A conformal image of the disc, of degree 11 and with twofold symmetry

The region is the image of |z| < 1 under f = z + z³/4 + z⁵/10 + z⁷/14 + z⁹/18 + z¹¹/44. Bound the lowest eigenvalue λ of the continuum −∇² with a hard wall.

Bounds are rounded outwards (lower ones down, upper ones up). Gaps and percentages come from the printed bounds.

Here f′ = 1 + 3z²/4 + z⁴/2 + z⁶/2 + z⁸/2 + z¹⁰/4. As (1 − z²)f′ = 1 − z²/4 − z⁴/4 − z¹⁰/4 − z¹²/4 has a positive real part, f is close-to-convex and so one-to-one (Kaplan). Pulled back to the disc, with z = r exp(iθ), the problem is −∇²ψ = λ|f′|²ψ. The area is π(1 + 3/16 + 1/20 + 1/28 + 1/36 + 1/176) ≤ 1.30668π, so with j = 2.4048255…, Faber–Krahn gives λ ≥ j²/1.30668 ≥ 4.425. The trial state 1 − r² gives λ ≤ 1/(1/6 + 3/320 + 1/840 + 1/2016 + 1/3960 + 1/27456) ≤ 5.618. The torsion function solves −∇²w₁ = |f′|² term by term:

source | term of w₁ | ∫source×w₁/π
1 | (1 − r²)/4 | 0.140731
9r⁴/16 | (1 − r⁶)/64 | 0.013772
r⁸/4 | (1 − r¹⁰)/400 | 0.002505
r¹²/4 | (1 − r¹⁴)/784 | 0.001362
r¹⁶/4 | (1 − r¹⁸)/1296 | 0.000856
r²⁰/16 | (1 − r²²)/7744 | 0.000147
3r²/2 × cos 2θ | (r² − r⁴)/8 × cos 2θ | 0.010399
3r⁶/4 × cos 2θ | (r² − r⁸)/80 × cos 2θ | 0.002165
r¹⁰/2 × cos 2θ | (r² − r¹²)/280 × cos 2θ | 0.000793
r¹⁴/2 × cos 2θ | (r² − r¹⁶)/504 × cos 2θ | 0.000502
r¹⁸/4 × cos 2θ | (r² − r²⁰)/1584 × cos 2θ | 0.000173
r⁴ × cos 4θ | (r⁴ − r⁶)/20 × cos 4θ | 0.001354
3r⁸/4 × cos 4θ | (r⁴ − r¹⁰)/112 × cos 4θ | 0.000562
r¹²/2 × cos 4θ | (r⁴ − r¹⁴)/360 × cos 4θ | 0.000238
r¹⁶/4 × cos 4θ | (r⁴ − r¹⁸)/1232 × cos 4θ | 0.000083
r⁶ × cos 6θ | (r⁶ − r⁸)/28 × cos 6θ | 0.000502
3r¹⁰/4 × cos 6θ | (r⁶ − r¹²)/144 × cos 6θ | 0.000238
r¹⁴/4 × cos 6θ | (r⁶ − r¹⁶)/880 × cos 6θ | 0.000055
r⁸ × cos 8θ | (r⁸ − r¹⁰)/36 × cos 8θ | 0.000194
3r¹²/8 × cos 8θ | (r⁸ − r¹⁴)/352 × cos 8θ | 0.000050
r¹⁰/2 × cos 10θ | (r¹⁰ − r¹²)/88 × cos 10θ | 0.000022

The last column adds up to m₁ ≤ 0.17671. The disc with the same torsional rigidity πm₁ has a lower level (Kohler-Jobin), so λ ≥ j²/√(8m₁) ≥ 4.8639. Iterate −∇²wₙ₊₁ = |f′|²wₙ exactly, with mₙ = ∫|f′|²wₙ/π and m₀ = area/π. Then wₙ has the energy m₂ₙ₋₁/m₂ₙ, an upper bound, and the variance m₂ₙ₋₂/m₂ₙ − (m₂ₙ₋₁/m₂ₙ)². From below, Payne–Rayner's (∫ψ)² ≥ (4π/λ)∫ψ² gives λ²ⁿ⁺¹ ≥ 4/m₂ₙ, and Temple can use λ₂ ≥ 8.85, twice Faber–Krahn's bound (Krahn–Szegő).

n | m₂ₙ₋₁ | m₂ₙ | variance | Payne–Rayner | Temple | upper | Temple's gap/upper | time so far
1 | 0.176702 | 0.0318882 | 10.27 | 5.0058 | 2.437 | 5.542 | 56% | 8 ms
2 | 0.00596472 | 0.00112456 | 0.223 | 5.1311 | 5.241 | 5.3041 | 1.2% | 40 ms
3 | 0.000212484 | 4.01758×10⁻⁵ | 0.019 | 5.1762 | 5.2835 | 5.2889 | 0.10% | 0.2 s

The best mixtures of the first two, three and four iterates put λ in [5.257, 5.293], [5.28649, 5.28716] and [5.287108, 5.287111]. Against the last upper bound, Faber–Krahn is 16% too low, and Kohler-Jobin 8.0%.